Vibrational levels v = 0 to 4 of ²⁰⁹Bi¹⁴N

The ¹Σ⁺ state of ²⁰⁹Bi¹⁴N, not rotating, is modelled in cm⁻¹ on the whole line by

H = −4.637 d²/dx² + V, V = 30660y² + 2000y³ − 1800y⁴ − 1500y⁵, y = 1 − e⁻ˣ < 1.

Here x = 1.9(r − 1.963) for a bond length r in Å, and the reduced mass 13.124 u gives the kinetic coefficient K = 4.637. V was fitted to CCSD(T)/def2-TZVPP energies from 1.71 to 2.20 Å (rms error 2 cm⁻¹ about its unrounded minimum) and made to keep a single well outside that range; the rounded numbers define H.

Enclose the eigenvalues E₀ < … < E₄. Could a single Morse curve have these 5 levels? All claims are about this model, not about experiment.

Bounds, including derived ones and any figure marked "at least", are rounded outwards (lower ones down, upper ones up). Unless stated otherwise, widths and differences come from the printed numbers.

A lower bound on E₄ from a trial function needs one on E₅ first. The Morse curve M = 28690(y + 0.009)² − 33 lies under V, since V − M ≈ 30.68 − 516.4y + 1970y² + 2000y³ − 1800y⁴ − 1500y⁵ is never negative for y ≤ 1 (Sturm's theorem). Its levels, 736.046(v + ½) − 4.637(v + ½)² − 33, are lower bounds by the min–max principle: E₀ ≥ 333.8, E₁ ≥ 1060.6, E₂ ≥ 1778.1, E₃ ≥ 2486.3, E₄ ≥ 3185.3 and E₅ ≥ 3874.9.

As trial functions take φ_v = exp(−(80.77 − v)x − 81.1e⁻ˣ) L_v^(161.54 − 2v)(162.2e⁻ˣ), with L a Laguerre polynomial. They are the eigenfunctions of a Morse curve close to 30499(y + 0.0021)², and their mean energies ε and variances σ² are rational. Kato's inequalities, ε − σ²/(β − ε) ≤ E_v ≤ ε + σ²/(ε − α) for E_(v−1) ≤ α < ε < β ≤ E_(v+1), pass each level's best bound so far to its neighbour. Going down, the first step is 3299.3258 − 221.56/(3874.9 − 3299.3258) for E₄. Going up from E₀ ≤ 375.827, the first step is 1120.5927 + 108.92/744.7657 for E₁.

v | ε | σ² | lower | upper
0 | 375.8268 | 57.36 | 375.749 | 375.827
1 | 1120.5927 | 108.92 | 1120.444 | 1120.739
2 | 1856.1246 | 97.219 | 1855.990 | 1856.257
3 | 2582.3820 | 112.05 | 2582.225 | 2582.537
4 | 3299.3258 | 221.56 | 3298.940 | 3299.635

Lehmann's method uses all functions at once: if (H − λ)(H − 3874.9) is negative on a j-dimensional space, at least j levels lie between λ and 3874.9, and as at most 5 lie below that, E_(5−j) > λ. Take exp(−(76.77 + k)x − 81.1e⁻ˣ) for k = 0, …, N − 1, which span φ₀ to φ₄ at N = 5. With Ritz values from above, the widths, in parts per million of the fundamental (744.8 cm⁻¹), are as follows. The first row is the table above, and the others are taken before rounding. Only the first row's time includes optimizing the exponents.

functions | E₀ | E₁ | E₂ | E₃ | E₄ | time
one each | 100 | 400 | 360 | 420 | 930 | 500 ms
N = 5 | 0.092 | 3.7 | 30 | 97 | 470 | 6 ms
N = 9 | <0.001 | <0.001 | <0.001 | 0.0055 | 0.42 | 9 ms
N = 13 | <0.001 | <0.001 | <0.001 | <0.001 | <0.001 | 10 ms

Combining the same 5 functions divides the width by 1100 for E₀, and by 2.0 for E₄. For v = 1 and 2, ε is provably below E_v (by up to 0.018), so the mean alone would have been a false upper bound. The best of these enclosures for ²⁰⁹Bi¹⁴N, rounded outwards, are:

v | E_v | E_v − 2E_(v−1) + E_(v−2)
0 | [375.75629, 375.75630] | –
1 | [1120.59972, 1120.59973] | –
2 | [1856.14237, 1856.14238] | [−9.30080, −9.30076]
3 | [2582.35557, 2582.35558] | [−9.32947, −9.32943]
4 | [3299.21096, 3299.21097] | [−9.35783, −9.35779]

A Morse spectrum has equal second differences, so these levels are not one. Extrapolating it from the lowest three gives 6E₂ − 8E₁ + 3E₀ for v = 4. That lies in [3299.32525, 3299.32542], and is too high by at least 0.11 cm⁻¹.

Gaps and ratios use the printed bounds unless stated. Intermediate decimals and uncertified values are each rounded from full precision.